Bounds on BHe₂⁷⁺ (isosceles triangle with apex angle 90°, R = 0.8 bohr) carried over from other molecules

Two electrons move in the continuum around fixed nuclei: He(1) and He(2) are each a distance R from B, at an angle of 90°, where R = 0.8. In atomic units Ĥ = h₁ + h₂ + 1/r₁₂, with h = −∇²/2 − 2/r_He(1) − 5/r_B − 2/r_He(2). Energies omit the nuclear repulsion, 2·10/0.8 + 4/1.131 ≈ 28.54. The point group is C2v, with He(1) at (0, 0.57, −0.31), B at (0, 0, 0.25) and He(2) at (0, −0.57, −0.31). How well do certified results for other charges and sizes bound the energy E of its lowest singlet and triplet, with no new integral?

Bounds are rounded outwards (lower ones down, upper ones up), with L/κ and its weighted sum rounded down and the cost of missing charge up. Percentages come from the printed numbers.

Let another molecule have the certified lower bound L, and fit on some of these centres when enlarged κ times. Scaling gives κT − ΣZ/r + 1/r₁₂ ≥ L/κ with its charges Z, where T is the kinetic energy. Averaging over equivalent placings shares those charges out. From a library of solved molecules of comparable charge and size, a linear program picks some, with weights w that use no more repulsion than Ĥ has (Σw ≤ 1), and leave a share t = 1 − Σwκ ≥ 0 of T. If charges totalling z are missing once w is rounded down, they and tT are bounded like a hydrogenic atom, which costs z²/t for singlets and 5z²/(8t) for triplets. Then E is at least Σ wL/κ less that cost. Each row names a molecule, its charges and the centres that it is put on, and κ is the first two centres' distance here over that in the molecule (rounded up if irrational).

singlets of diatomics | L | κ | Z at He(1) | Z at B | L/κ | w
LiHe³⁺ (3, 2) on B, He(1) | −10.109 | 0.8/1.5 = 8/15 | 1 | 3 | −18.955 | 1/3
Be₂⁶⁺ (4, 4) on He(1), B | −23.854 | 0.8/1 = 0.8 | 2 | 4 | −29.818 | 0.25
CB⁹⁺ (6, 5) on B, He(1) | −51.191 | 0.8/0.6 = 4/3 | 2.5 | 6 | −38.394 | 1/6
OC¹²⁺ (8, 6) on B, He(1) | −84.816 | 0.8/0.5 = 1.6 | 3 | 8 | −53.010 | 0.25
weighted sum |  | 1 | 2 | 5 | −33.4244 | 1

No charge is missing, so E ≥ −33.4244.

singlets of up to three centres | L | κ | Z at He(1) | Z at B | L/κ | w
BeHeH⁵⁺ (2, 4, 1) on He(1), B, He(2) | −19.801 | 0.8/1 = 0.8 | 1.5 | 4 | −24.752 | 1/6
BeHe₂⁶⁺ (2, 4, 2) on He(1), B, He(2) | −21.882 | 0.8/1 = 0.8 | 2 | 4 | −27.353 | 2/3
NeB¹³⁺ (10, 5) on B, He(1) | −119.619 | 0.8/0.4 = 2 | 2.5 | 10 | −59.810 | 1/6
weighted sum |  | 1 | 2 | 5 | −32.3290 | 1

No charge is missing, so E ≥ −32.3290. From above, the library's best singlet trial function for this shape, that of BeHe₂⁶⁺ (2, 4, 2) on He(1), B, He(2), with κ = 0.8, has T ≤ 13.257, 1/r₁₂ ≤ 2.120 and Σ1/r ≥ 2.143 at He(1)/He(2) and 7.170 at B, so E ≤ 13.257/0.8² + (2.120 − 4·2.143 − 5·7.170)/0.8 ≤ −32.163.

triplets of diatomics | L | κ | Z at He(1) | Z at B | L/κ | w
LiHe³⁺ (3, 2) on B, He(1) | −9.062 | 0.8/1.5 = 8/15 | 1 | 3 | −16.992 | 3/14
Li₂⁴⁺ (3, 3) on He(1), B | −12.860 | 0.8/1.25 = 0.64 | 1.5 | 3 | −20.094 | 5/14
Be₂⁶⁺ (4, 4) on He(1), B | −22.842 | 0.8/1 = 0.8 | 2 | 4 | −28.553 | 1/28
OC¹²⁺ (8, 6) on B, He(1) | −74.797 | 0.8/0.5 = 1.6 | 3 | 8 | −46.749 | 11/28
weighted sum |  | 1 | 2 | 5 | −30.2030 | 1

No charge is missing, so E ≥ −30.2030.

triplets of up to three centres | L | κ | Z at He(1) | Z at B | L/κ | w
BeHe₂⁶⁺ (2, 4, 2) on He(1), B, He(2) | −18.096 | 0.8/1 = 0.8 | 2 | 4 | −22.620 | 1
weighted sum |  | 0.8 | 2 | 4 | −22.6200 | 1

With z = 1 and t = 0.2, E ≥ −22.6200 − 3.1250 = −25.7450. From above, the library's best triplet trial function for this shape, that of BeHe₂⁶⁺ (2, 4, 2) on He(1), B, He(2), with κ = 0.8, has T ≤ 12.036, 1/r₁₂ ≤ 0.991 and Σ1/r ≥ 2.536 at He(1)/He(2) and 5.243 at B, so E ≤ 12.036/0.8² + (0.991 − 4·2.536 − 5·5.243)/0.8 ≤ −25.403.

Solving this system directly shows the losses. In brackets is each bound's distance from the direct upper bound, relative to the ionization energy (the ion's ground energy, from a separate trial function, less this level's upper bound: −17.576 + 32.222 = 14.646 for ¹A₁, −17.576 + 25.486 = 7.910 for ³A₁):

spin | direct enclosure | direct, without electron repulsion | carried lower bounds | carried upper bound
singlet | [−32.2222446, −32.2221795] | −35.156 (20%) | −33.4244 (8.2%), −32.3290 (0.73%) | −32.163 (0.40%)
triplet | [−25.486606, −25.486416] | −26.743 (16%) | −30.2030 (60%), −25.7450 (3.3%) | −25.403 (1.1%)

The carried bounds alone put the triplet at least 6.4180 above the singlet.